Raising a lower bound with T1 and T2 operators, a few at a time: the π electrons of the benzenium ion with its C5–H11 bond stretched to 2.50 Å

The benzenium ion (C₆H₇⁺, SMILES C1=C[CH+]C=CC1, with its heavy atoms numbered from the left), with its C5–H11 bond stretched from 1.08 to 2.50 Å. Bond lengths in Å: C1–C2, C4–C5 1.37; C2–C3, C3–C4 1.40. We keep 4 electrons in 5 atom-centred combinations of RHF/6-31G orbitals, and freeze the other 38. They are 1 = p(C1), 2 = p(C2), 3 = p(C3), 4 = p(C4), 5 = p(C5).

Let a_p and b_p remove an up and a down electron from orbital p, and E_pq = a_p†a_q + b_p†b_q. Then H = Σ h_pq E_pq + ½ Σ (pq|rs) (E_pq E_rs − δ_qr E_ps) is defined by these rounded integrals, with h_pq = h_qp and (pq|rs) = (qp|rs) = (rs|pq). Any others are set to zero. That can drop small repulsion integrals, apart from their mean field, which we add to h. With that and the rounding, this H is only a model of the active space. Energies are in millihartree.
h11 = −1161, h22 = −1316, h33 = −1327, h44 = −1314, h55 = −1135, h12 = −145, h13 = 1, h14 = −15, h15 = 37, h23 = −127, h24 = 12, h25 = −17, h34 = −128, h35 = 2, h45 = −145
(11|11) = 614, (11|22) = 325, (11|33) = 205, (11|44) = 178, (11|55) = 210, (22|22) = 625, (22|33) = 322, (22|44) = 202, (22|55) = 179, (33|33) = 634, (33|44) = 323, (33|55) = 206, (44|44) = 627, (44|55) = 324, (55|55) = 617
(12|12) = 5, (23|23) = 4, (34|34) = 4, (45|45) = 5
(11|12) = −11, (11|23) = −2, (11|35) = −2, (22|12) = −10, (22|13) = 2, (22|23) = −10, (22|25) = 3, (22|34) = −4, (33|12) = −3, (33|13) = 3, (33|23) = −11, (33|34) = −11, (33|35) = 3, (33|45) = −3, (44|14) = 2, (44|23) = −4, (44|34) = −10, (44|35) = 3, (44|45) = −10, (55|12) = −2, (55|34) = −3, (55|45) = −10

E₀ is the lowest energy of this finite-basis H for N↑ = 2 up and N↓ = 2 down electrons. Write u_p = a_p†a_p and d_p = b_p†b_p for the occupations. ⟨H⟩ is linear in the moments, the expectation values of normal-ordered products, which make up the reduced density matrices (RDMs). As H is real, we can take the state to be real, so that a product and its adjoint have the same moment. We also average every state over exchanging up and down, so that ⟨d1⟩ = ⟨u1⟩ and so on. Minimizing ⟨H⟩ over all values of the moments that meet a chosen set of necessary conditions is a semidefinite program, and gives a lower bound (the variational 2-RDM method, or bootstrap).

The N-representability conditions that we impose are:
- Sum rules: ⟨(N↑ − 2)X⟩ = ⟨(N↓ − 2)X⟩ = 0, where X is 1, a_p†a_q or b_p†b_q.
- The square O†O has ⟨O†O⟩ ≥ 0 for every real combination O of the operators in a chosen basis, so that their moment matrix ⟨A†B⟩ is positive semidefinite. It has a block for each way of changing N↑ and N↓, up to exchanging them: a†a (with b†b and 1), a†b, aa, ba, a†a†, a†b†, a and a†. Complete blocks give the P (pair), Q (hole pair) and G (particle–hole) conditions.

For a cubic operator O, the three-body terms cancel in the anticommutator {O†, O} = O†O + OO†, which we take as its square. So ⟨{O†, O}⟩ ≥ 0 is one more condition on the same moments (Erdahl). Cubic operators in the basis get blocks of their own, with entries ⟨{A†, B}⟩. The blocks are a†aa (with b†ba) and b†aa, which if complete give the T2 condition, and aaa and baa, which give T1. As in the T2′ condition, block a†aa can also take linear operators L′ and L″, through ⟨(O + L′)†(O + L′) + (O + L″)(O + L″)†⟩ ≥ 0.

This H is small enough to diagonalize, so we do that first. To make a trial state, we take the main kets of the exact lowest state, and optimize and round their amplitudes. This trial state, which we don't normalize, gives an upper bound. In its kets, pq creates the singlet pair a_p†b_q† + a_q†b_p†, and pp creates a_p†b_p†.
ψ = 200|12 44⟩ + 187|22 44⟩ + 185|22 45⟩ + 177|12 45⟩ + 139|12 34⟩ + 120|23 45⟩ + 117|22 34⟩ + 109|23 44⟩ + 103|13 44⟩ + 102|12 35⟩ + 102|22 35⟩ + 96|11 34⟩ + 96|13 45⟩ + 95|11 44⟩ + 82|22 55⟩ − 80|15 33⟩ + 78|23 55⟩ − 77|14 33⟩ + 72|11 45⟩ − 71|25 33⟩ + 67|12 55⟩ + 63|11 35⟩ + 58|12 33⟩ + 55|13 55⟩ − 55|24 33⟩ − 54|14 22⟩ + 49|33 45⟩ − 48|25 44⟩ − 46|14 23⟩ + 42|11 33⟩ − 42|25 34⟩ − 36|15 23⟩ + 36|22 33⟩ − 35|15 34⟩ + 33|33 55⟩ + 32|33 44⟩ − 31|15 22⟩ + 30|11 24⟩ − 29|15 44⟩ + 27|11 55⟩ + 25|24 55⟩ − 18|13 22⟩ + 16|14 25⟩ − 15|35 44⟩ + 14|11 25⟩ + 13|11 23⟩ + 12|14 55⟩ + 11|34 55⟩
Its energy is U ≈ −4167.406, and its correlation energy, counted from the determinant of its most occupied natural orbitals, is 48. The orbitals hold 0.70, 1.00, 0.66, 1.02 and 0.62 electrons. By the gap we mean U minus the lower bound, and by a gain or loss a rise or fall of the lower bound. We also use E₀ to judge our progress and decide when to stop.

We start with every linear and quadratic operator in the basis. The bound is then −4172.15.

At each step we look for single operators or small groups that would rule out the current minimizer, and shortlist them, mainly by cheap estimates that use ψ. We try each candidate by solving again, and keep the one that raises the bound most per operator. Those that we show or work through are picked afterwards: the winner, and a sample that favours large gains and violations. Choices are made before rounding, and ties or very near ties are broken arbitrarily. Gains, losses and computed bounds follow from the rounded gaps, so a very small gain or loss shows as zero. Moments, matrix entries, weights and other diagnostics are each rounded from unrounded values, so they can disagree in the last digits, or show as zero when small. Numbers are computed in floating point unless they are called proved. Proved bounds are rounded outwards, and the windows between them come from the printed numbers, as do percentages. By the minimizer we mean the optimal moments, taken near their analytic centre if they aren't unique.

The dual solution is a certificate: it writes ⟨H⟩ as the bound plus nonnegative terms, such as weighted squares. A term's slack is its value in ψ, so the slacks add up to the gap and show where the bound, or ψ, falls short. In a tight certificate, an operator's square can therefore have a large weight only if the operator nearly annihilates ψ. A certificate's split into squares isn't unique, so squares that we quote in different places can come from different splits.

Step 1. The gap is 4.74. We try 4 candidates.
Slack in each block or other part of the certificate, leaving out any that rounds to zero: a†a 1.90, a†b 0.89, aa 0.22, ba 0.89, a†b† 0.84.
Terms with most slack, taking at most one from each block: the square of u2 + d2 + 0.85 u1 − 1.29 + … with weight 52 has 0.8; the square of a4†b4† + 0.61 a2†b2† + 0.55 a5†b5† + 0.52 a4†b5† + … with weight 75 has 0.5; the square of a4†b3 − 0.95 a3†b2 − 0.74 a4†b1 − 0.74 a1†b2 + … with weight 24 has 0.40.
Gains from some candidates: b1a2a1, b2a2a1, b2a3a1, b3a3a1 and b4a3a2 → 0.28; b1a2a1, b2a2a1 and b3a3a1 → 0.02; b1a2a1, b2a2a1, b3a3a1 and b4a3a2 → 0.10; b5a5a1, b5a5a2, b3a5a4, b4a5a4 and b5a5a4 → 0.11.
A larger group can help where its members can't. So when progress is slow, we may also add many of a block's operators at once, and repeatedly drop those that the certificate needs least. Of the groups along the way that are small enough for one step (never over 14) and keep over 15% of the gain that the pruning starts with, we take the one that gains most per operator. Blocks that are hardly violated or lack fewer than four operators are left out. A dash means that the operators added gain too little to be worth pruning, or that pruning left no such group. In block a†aa the pruning starts from only 64 of the missing operators.
block | lowest eigenvalue if complete | missing operators | gain from all | group left by pruning | its gain | per operator
a†aa | −0.019 | 185 | 4.68 | – | – | –
b†aa | −0.0083 | 50 | 4.05 | b1†a5a1, b1†a3a2, b1†a5a4, b2†a4a3, b2†a5a3, b2†a5a4, b3†a2a1, b3†a4a1, b3†a5a4, b4†a2a1, b4†a3a1, b4†a3a2, b5†a2a1, b5†a5a1 | 0.77 | 0.055
baa | −0.010 | 50 | 3.92 | b1a2a1, b2a2a1, b3a3a1, b2a4a3, b3a4a3, b4a4a3, b2a5a3, b3a5a3, b4a5a4, b5a5a4 | 1.45 | 0.15
We keep b1a2a1, b2a2a1, b3a3a1, b2a4a3, b3a4a3, b4a4a3, b2a5a3, b3a5a3, b4a5a4 and b5a5a4.

In tables, O combines the new operators, and perhaps some already in the basis, so that its square has a negative average at the minimizer.

Steps 2 to 5, showing only what we keep:
step | gap | add | O | ⟨{O†, O}⟩ | in ψ | gain
2 | 3.29 | b1a5a3 | (no short one found with round coefficients and a sizeable violation) | – | – | 0.22
3 | 3.07 | b2a3a1, b3a4a2 | (no short one found with round coefficients and a sizeable violation) | – | – | 0.22
4 | 2.854 | b2a3a2 | (no short one found with round coefficients and a sizeable violation) | – | – | 0.110
5 | 2.744 | b4a3a2 | (no short one found with round coefficients and a sizeable violation) | – | – | 0.105

Step 6. The gap is 2.639. We try 44 candidates, and show 6.
Terms with most slack: the square of u3 + d3 + 0.85 u2 − 2.03 + … with weight 78 has 0.38; the square of b3a3 − 0.64 b2a2 − 0.37 b4a4 − 0.34 b4a2 + … with weight 143 has 0.24; the square of b4a5a4 − 0.84 b2a2a1 + 0.65 b5a5a4 − 0.63 b1a2a1 + … with weight 86 has 0.24.
Gains from some candidates: b1a3a1, b1a3a2 and b3a5a2 → 0.048; b3a4a1 and b5a4a3 → 0.100; b5a5a2 → 0.022; b1a4a3 → 0.067; b5a4a3 → 0.048; b1a5a4 → 0.063.
We again add many operators at once and prune them. In block a†aa the pruning starts from only 64 of the missing operators.
block | lowest eigenvalue if complete | missing operators | gain from all | group left by pruning | its gain | per operator
a†aa | −0.010 | 185 | 2.578 | – | – | –
b†aa | −0.0046 | 50 | 2.122 | – | – | –
baa | −0.0053 | 35 | 1.819 | b1a3a1, b4a3a1, b1a5a1, b3a3a2, b2a4a2, b4a5a2, b5a4a3, b5a5a3 | 0.563 | 0.070
We keep b1a3a1, b4a3a1, b1a5a1, b3a3a2, b2a4a2, b4a5a2, b5a4a3 and b5a5a3.

Step 7, showing only what we keep:
step | gap | add | O | ⟨{O†, O}⟩ | in ψ | gain
7 | 2.076 | b1a5a2 | (no short one found with round coefficients and a sizeable violation) | – | – | 0.101

Step 8. The gap is 1.975. We try 29 candidates, and show 6.
Terms with most slack: the square of u3 + d3 + 0.8 u4 − 2.04 + … with weight 75 has 0.26; the square of a1†b2 − 0.84 a4†b3 − 0.7 a4†b5 + 0.7 a3†b2 + … with weight 33 has 0.19; the square of b4a5a4 − 0.9 b2a3a2 − 0.68 b3a5a3 − 0.67 b2a2a1 + … with weight 58 has 0.19.
Gains from some candidates: b3a2a1 → 0.044; b4a2a1 → 0.050; b5a3a1 → 0.061; b2a4a1 → 0.044; b3a4a1 and b4a4a1 → 0.104; b1a3a2 → 0.057.
We again add many operators at once and prune them. In block a†aa the pruning starts from only 64 of the missing operators.
block | lowest eigenvalue if complete | missing operators | gain from all | group left by pruning | its gain | per operator
a†aa | −0.0076 | 185 | 1.914 | – | – | –
b†aa | −0.0037 | 50 | 1.614 | – | – | –
baa | −0.0033 | 26 | 1.155 | b1a3a2, b2a5a2, b3a5a2 | 0.228 | 0.076
We keep b1a3a2, b2a5a2 and b3a5a2.

Steps 9 and 10, showing only what we keep:
step | gap | add | O | ⟨{O†, O}⟩ | in ψ | gain
9 | 1.747 | b5a5a1 | (no short one found with round coefficients and a sizeable violation) | – | – | 0.074
10 | 1.673 | b4a2a1 | (no short one found with round coefficients and a sizeable violation) | – | – | 0.070

Step 11. The gap is 1.603. We try 26 candidates, and show 4.
Gains from some candidates: b5a3a1 → 0.060; b5a4a2 → 0.023; b1a4a3 → 0.045; b4a5a3 → 0.019.
We again add many operators at once and prune them. In block a†aa the pruning starts from only 64 of the missing operators.
block | lowest eigenvalue if complete | missing operators | gain from all | group left by pruning | its gain | per operator
a†aa | −0.0068 | 185 | 1.543 | – | – | –
b†aa | −0.0036 | 50 | 1.277 | – | – | –
baa | −0.0035 | 21 | 0.783 | b3a2a1, b5a3a1, b1a4a1, b2a4a1, b2a5a1, b4a5a1, b5a5a2, b1a5a4, b2a5a4 | 0.464 | 0.052
We keep b5a3a1, which takes three electrons from p(C1), p(C3) and p(C5).

If a square averages to −v at the minimizer, forcing it up to zero should raise the bound by about kv²/2, where k is its stiffness. A new operator often gains more than that, since it allows other squares too. One extra solve gives the stiffness of every square: 1/k = gᵀ(∇²Φ)⁻¹g, where g is the gradient of that average with respect to the independent moments, and Φ = −μ Σ log det is the interior-point solver's barrier, summed over the blocks and scalar inequalities, at the central path's point with μ = gap/200.

Step 12. The gap is 1.543. We try 25 candidates, and show 8.
add | lowest eigenvector of the enlarged matrix | eigenvalue −v | eigenvector's square in ψ | k | kv²/2 | gain
b3a2a1 | 0.7 b3a2a1 − 0.3 b1a3a1 − 0.3 b1a2a1 − 0.2 b3a3a2 + … | −0.0011 | 0.00055 | 57000 | 0.034 | 0.052
b1a4a1, b1a5a4 | 0.4 b1a5a4 − 0.3 b2a3a2 + 0.3 b2a5a3 + 0.3 b1a3a1 + … | −0.0011 | 0.00073 | 94000 | 0.057 | 0.089
b2a4a1 | 0.6 b2a2a1 − 0.4 b1a3a1 − 0.3 b3a3a1 + 0.1 b2a4a1 + … | −0.00028 | 0.00047 | 450000 | 0.018 | 0.042
b4a5a1 | 0.6 b2a3a2 − 0.2 b2a4a3 + 0.2 b1a5a1 − 0.1 b4a5a1 + … | −0.00030 | 0.00060 | 510000 | 0.023 | 0.041
b5a3a2 | 0.3 b5a3a2 − 0.3 b3a4a3 − 0.3 b5a4a3 + 0.3 b2a5a2 + … | −0.0012 | 0.00089 | 43000 | 0.031 | 0.053
b1a4a2 | 0.5 b2a3a2 + 0.4 b2a2a1 − 0.3 b2a4a3 + 0.2 b1a4a2 + … | −0.00060 | 0.00087 | 260000 | 0.047 | 0.074
b1a4a3 | 0.4 b4a4a3 + 0.3 b1a4a3 + 0.3 b3a4a3 + 0.3 b2a4a3 + … | −0.00066 | 0.00085 | 93000 | 0.020 | 0.031
b2a5a4 | 0.5 b1a3a2 + 0.3 b2a4a3 − 0.3 b2a3a1 − 0.3 b2a5a4 + … | −0.00028 | 0.00051 | 150000 | 0.006 | 0.017
We keep b1a4a2, which takes three electrons from p(C1), p(C2) and p(C4).

Step 13. The gap is 1.469. We try 24 candidates, and show 7.
Slack by part: a†a 0.51, a†b 0.23, aa 0.07, ba 0.27, baa 0.39.
Terms with most slack: the square of u3 + d3 + 0.71 u2 − 1.89 + … with weight 70 has 0.19; the square of b4a5a4 − 0.59 b2a2a1 − 0.59 b2a3a2 + 0.47 b5a5a4 + … with weight 107 has 0.16.
add | eigenvector | −v | in ψ | k | kv²/2 | gain
b3a2a1 | 0.7 b3a2a1 − 0.3 b1a3a1 − 0.2 b1a2a1 − 0.2 b1a3a2 + … | −0.0011 | 0.00060 | 46000 | 0.028 | 0.042
b1a4a1, b1a5a4 | 0.4 b1a5a4 + 0.3 b1a3a1 − 0.3 b2a3a2 + 0.3 b2a5a3 + … | −0.00088 | 0.00063 | 94000 | 0.036 | 0.066
b3a4a1 | 0.4 b5a5a3 − 0.4 b4a4a3 + 0.4 b2a3a2 − 0.1 b3a4a1 + … | −0.00016 | 0.00022 | 830000 | 0.011 | 0.023
b5a4a1 | 0.4 b4a5a4 + 0.3 b3a3a1 − 0.3 b2a2a1 − 0.3 b5a4a1 + … | −0.00058 | 0.00026 | 78000 | 0.013 | 0.034
b3a5a1 | 0.5 b2a3a2 − 0.5 b1a3a1 − 0.4 b2a4a3 + 0.09 b3a5a1 + … | −0.00015 | 0.00062 | 430000 | 0.005 | 0.017
b5a3a2 | 0.4 b3a4a3 − 0.4 b5a3a2 + 0.3 b2a4a3 + 0.3 b5a4a3 + … | −0.0015 | 0.00062 | 39000 | 0.044 | 0.062
b1a5a4 | 0.4 b2a4a3 + 0.4 b2a5a3 − 0.3 b2a3a2 + 0.3 b1a5a4 + … | −0.00052 | 0.00082 | 140000 | 0.019 | 0.035
We keep b5a3a2, which takes three electrons from p(C2), p(C3) and p(C5).

Step 14. The gap is 1.407. We try 21 candidates, and show 7.
Gains from some candidates: b3a2a1 → 0.034; b5a2a1 → 0.032; b1a4a1, b1a5a4 and b2a5a4 → 0.100; b5a4a1 → 0.039; b4a4a2 → 0.008; b5a5a2 → 0.003; b4a5a3 → 0.024.
We again add many operators at once and prune them. In block a†aa the pruning starts from only 64 of the missing operators.
block | lowest eigenvalue if complete | missing operators | gain from all | group left by pruning | its gain | per operator
a†aa | −0.0056 | 185 | 1.347 | – | – | –
b†aa | −0.0030 | 50 | 1.085 | – | – | –
baa | −0.0029 | 18 | 0.587 | b3a2a1, b5a2a1, b4a4a1, b5a4a1, b2a5a1, b4a5a1, b4a4a2, b5a5a2 | 0.326 | 0.041
We keep b3a2a1, b5a2a1, b4a4a1, b5a4a1, b2a5a1, b4a5a1, b4a4a2 and b5a5a2.
Along the way we also measured b5a2a1 and b5a4a1 together, which would have gained 0.082. That is more per operator than our choice, but we passed them over for gaining too little in all.

Step 15. The gap is 1.081. We try 12 candidates, and show 7.
add | eigenvector | −v | in ψ | k | kv²/2 | gain
b1a4a1 | 0.4 b1a4a1 + 0.3 b4a2a1 − 0.3 b2a4a2 − 0.3 b2a5a2 + … | −0.00077 | 0.00049 | 75000 | 0.022 | 0.032
b1a4a1, b2a4a1, b1a5a4 | 0.5 b1a4a1 + 0.4 b4a2a1 + 0.3 b2a4a1 − 0.3 b2a4a2 + … | −0.0012 | 0.00058 | 53000 | 0.038 | 0.095
b3a4a1 | 0.5 b4a5a4 − 0.3 b4a4a1 − 0.3 b4a4a2 − 0.3 b3a4a1 + … | −0.00028 | 0.00035 | 160000 | 0.006 | 0.012
b3a5a1 | 0.3 b4a4a1 − 0.3 b4a4a3 − 0.3 b2a3a2 − 0.2 b3a5a1 + … | −0.00025 | 0.00043 | 370000 | 0.012 | 0.026
b5a4a2 | 0.4 b4a5a4 + 0.3 b5a4a2 − 0.3 b3a5a3 − 0.3 b4a2a1 + … | −0.00060 | 0.00045 | 160000 | 0.029 | 0.048
b1a4a3 | 0.4 b1a3a1 + 0.4 b3a3a2 − 0.3 b1a4a3 + 0.3 b1a3a2 + … | −0.00050 | 0.00040 | 81000 | 0.010 | 0.027
b4a5a3 | 0.4 b4a5a3 + 0.4 b4a5a4 + 0.4 b4a4a3 + 0.3 b2a3a2 + … | −0.00059 | 0.00029 | 100000 | 0.017 | 0.030
We keep b5a4a2, which takes three electrons from p(C2), p(C4) and p(C5).

Step 16. The gap is 1.033. We try 10 candidates, and show 7.
Terms with most slack: the square of u3 + d3 + 0.65 u4 − 1.81 + … with weight 64 has 0.14; the square of b4a5a4 − 0.82 b2a2a1 − 0.58 b1a2a1 + 0.52 b5a5a4 + … with weight 95 has 0.13; the square of a5†b4 + 0.85 a3†b4 − 0.75 a4†b3 + 0.73 a4†b4 + … with weight 44 has 0.10.
add | eigenvector | −v | in ψ | k | kv²/2 | gain
b1a4a1 | 0.3 b1a4a1 − 0.3 b2a5a1 − 0.3 b2a4a2 − 0.3 b2a5a2 + … | −0.00064 | 0.00046 | 78000 | 0.016 | 0.022
b1a4a1, b2a4a1, b1a5a4, b2a5a4 | 0.4 b1a4a1 + 0.3 b1a5a4 + 0.3 b2a5a4 + 0.3 b2a4a1 + … | −0.0012 | 0.00039 | 55000 | 0.040 | 0.121
b2a4a1 | 0.3 b2a3a2 − 0.3 b2a4a2 − 0.3 b2a4a3 − 0.3 b2a4a1 + … | −0.00039 | 0.00039 | 130000 | 0.010 | 0.017
b1a4a3 | 0.4 b1a3a1 + 0.4 b3a3a2 + 0.3 b3a3a1 − 0.3 b1a4a3 + … | −0.00035 | 0.00036 | 91000 | 0.006 | 0.017
b4a5a3 | 0.4 b4a5a4 + 0.4 b4a5a3 + 0.4 b4a4a3 − 0.3 b4a3a2 + … | −0.00048 | 0.00025 | 110000 | 0.013 | 0.018
b1a5a4 | 0.4 b2a3a2 + 0.3 b1a5a1 − 0.3 b2a4a3 − 0.3 b1a5a4 + … | −0.00033 | 0.00039 | 230000 | 0.013 | 0.026
b2a5a4 | 0.4 b5a2a1 + 0.3 b2a5a4 − 0.3 b2a5a2 − 0.3 b5a3a2 + … | −0.00047 | 0.00041 | 100000 | 0.011 | 0.018
We keep b1a4a1, b2a4a1, b1a5a4 and b2a5a4. The new certificate has b2a4a1 in the square of b3a3a2 − 0.71 b1a4a1 + 0.66 b2a3a2 − 0.66 b2a4a1 + …, with weight 28.

Step 17. The gap is 0.912. We try 5 candidates.
Slack by part: a†a 0.25, a†b 0.15, aa 0.03, ba 0.15, baa 0.33.
As a check, we then solve for each operator not yet in block baa, with these gains: b3a4a1 → 0.019; b3a5a1 → 0.012; b1a4a3 → 0.020; b4a5a3 → 0.024; b3a5a4 → 0.028.
The best of these is also the best of our candidates. We keep b3a5a4, which takes three electrons from p(C3), p(C4) and p(C5). To see why b3a5a4 and b3a4a3 go together, note that (b3a5a4)†|12 34⟩ = (b3a4a3)†|12 45⟩. These kets have amplitudes 139 and 177 in ψ, so they cancel in the adjoint of b3a5a4 − 0.79 b3a4a3. Its square averages to 0.034 in ψ, against 0.15 for b3a5a4 alone. The new certificate has b3a5a4 in the square of b2a2a1 + 0.72 b1a2a1 − 0.67 b1a4a1 − 0.66 b3a5a4 + 0.62 b3a4a3 + …, with weight 38.

Step 18. The gap is 0.884. We try 5 candidates, and show 4.
Gains from some candidates: b3a4a1 → 0.013; b3a4a1, b3a5a1 and b4a5a3 → 0.047; b3a5a1 → 0.011; b4a5a3 → 0.012.
We again add many operators at once and prune them. In block a†aa the pruning starts from only 64 of the missing operators.
block | lowest eigenvalue if complete | missing operators | gain from all | group left by pruning | its gain | per operator
a†aa | −0.0024 | 185 | 0.838 | – | – | –
b†aa | −0.0013 | 50 | 0.627 | – | – | –
baa | −0.00058 | 4 | 0.064 | b3a4a1, b4a5a3 | 0.032 | 0.016
We keep b3a4a1 and b4a5a3.

Step 19. The gap is 0.852. We try 2 candidates.
Gains from some candidates: b3a5a1 → 0.015; b1a4a3 → 0.014.
We keep b3a5a1, which takes three electrons from p(C1), p(C3) and p(C5).

Step 20. The gap is 0.837. We try 1 candidate.
Gains from some candidates: b1a4a3 → 0.017.
We keep b1a4a3, which takes three electrons from p(C1), p(C3) and p(C4). Note that (b1a5a4)†|12 34⟩ = (b1a4a3)†|12 45⟩. These kets have amplitudes 139 and 177 in ψ, so they cancel in the adjoint of b1a5a4 − 0.79 b1a4a3. Its square averages to 0.047 in ψ, against 0.13 for b1a5a4 alone. The new certificate has b1a4a3 in the square of b4a2a1 + 0.93 b1a3a1 + 0.87 b2a5a4 + 0.87 b1a5a4 − 0.7 b1a4a3 + …, with weight 21.

At steps 3, 9, 16 and 19 we also tried adding many operators at once and pruning them, but got no better small group. With 50 operators added, the bound is −4168.226 and the gap is 0.820. We stop here, because we find no single operator or small group that rules out the minimizer. Adding many operators at once and pruning them gives no useful small group either.

To judge what completing one block would gain, we can add up kv²/2 over the negative eigenvectors that it would have at the last minimizer:
block | lowest eigenvalue | Σ kv²/2 | gain
a†aa | −0.0022 | 3.3 | 0.774
b†aa | −0.0011 | 0.68 | 0.580
aaa | 0 | 0 | 0.000
Completing every cubic block would leave a gap of 0.045.

To see which of the first 18 choices still matter, we take each out of the final basis in turn:
operators | gain when added | loss if removed now
b1a2a1, b2a2a1, b3a3a1, b2a4a3, b3a4a3, b4a4a3, b2a5a3, b3a5a3, b4a5a4, b5a5a4 | 1.45 | 2.42
b1a5a3 | 0.22 | 0.033
b2a3a1, b3a4a2 | 0.22 | 0.019
b2a3a2 | 0.110 | 0.260
b4a3a2 | 0.105 | 0.020
b1a3a1, b4a3a1, b1a5a1, b3a3a2, b2a4a2, b4a5a2, b5a4a3, b5a5a3 | 0.563 | 0.814
b1a5a2 | 0.101 | 0.023
b1a3a2, b2a5a2, b3a5a2 | 0.228 | 0.080
b5a5a1 | 0.074 | 0.050
b4a2a1 | 0.070 | 0.055
b5a3a1 | 0.060 | 0.027
b1a4a2 | 0.074 | 0.018
b5a3a2 | 0.062 | 0.012
b3a2a1, b5a2a1, b4a4a1, b5a4a1, b2a5a1, b4a5a1, b4a4a2, b5a5a2 | 0.326 | 0.312
b5a4a2 | 0.048 | 0.020
b1a4a1, b2a4a1, b1a5a4, b2a5a4 | 0.121 | 0.130
b3a5a4 | 0.028 | 0.017
b3a4a1, b4a5a3 | 0.032 | 0.033

The sum-of-squares certificate for the conditions that we chose, rounded to rational numbers and verified in exact arithmetic, proves E₀ ≥ −4168.227. These are some of its main squares:
weight | operator | slack
203 | b4a5a4 + 0.56 b5a5a4 − 0.52 b2a2a1 − 0.42 b3a4a3 + … | 0.07
129 | b2a2a1 + 0.67 b1a2a1 − 0.42 b3a3a1 − 0.35 b3a3a2 + … | 0.04
116 | b2a3a2 − 0.61 b1a3a1 + 0.58 b5a5a3 + 0.42 b3a3a2 + … | 0.06
84 | b4a4a3 + 0.58 b3a4a3 + 0.51 b1a3a1 − 0.35 b4a4a2 + … | 0.06
25 | b4a2a1 + 0.78 b5a2a1 + 0.78 b4a5a2 + 0.76 b5a5a2 + … | 0.03
14 | b3a4a3 − 0.79 b2a4a1 + 0.77 b5a4a3 + 0.71 b1a3a2 + … | 0.03
Note that (b4a5a4)†|12 35⟩ = −(b5a5a4)†|12 34⟩. These kets have amplitudes 102 and 139 in ψ, so they cancel in the adjoint of b4a5a4 + 0.73 b5a5a4. Its square averages to 0.029 in ψ, against 0.083 for b4a5a4 alone.
Note that (b2a2a1)†|13 45⟩ = −(b1a2a1)†|23 45⟩. These kets have amplitudes 96 and 120 in ψ, so they cancel in the adjoint of b2a2a1 + 0.8 b1a2a1. Its square averages to 0.027 in ψ, against 0.077 for b2a2a1 alone.
Note that (b2a3a2)†|11 45⟩ = (b1a3a1)†|22 45⟩. These kets have amplitudes 72 and 185 in ψ, so they cancel in the adjoint of b2a3a2 − 0.39 b1a3a1. Its square averages to 0.082 in ψ, against 0.12 for b2a3a2 alone.

With the trial state, we have proved −4168.227 ≤ E₀ ≤ −4167.405, a window of 0.822, or 1.7% of ψ's correlation energy. Our earlier diagonalization gave E₀ ≈ −4167.434, so the lower bound is off by 0.793 and the upper by 0.029.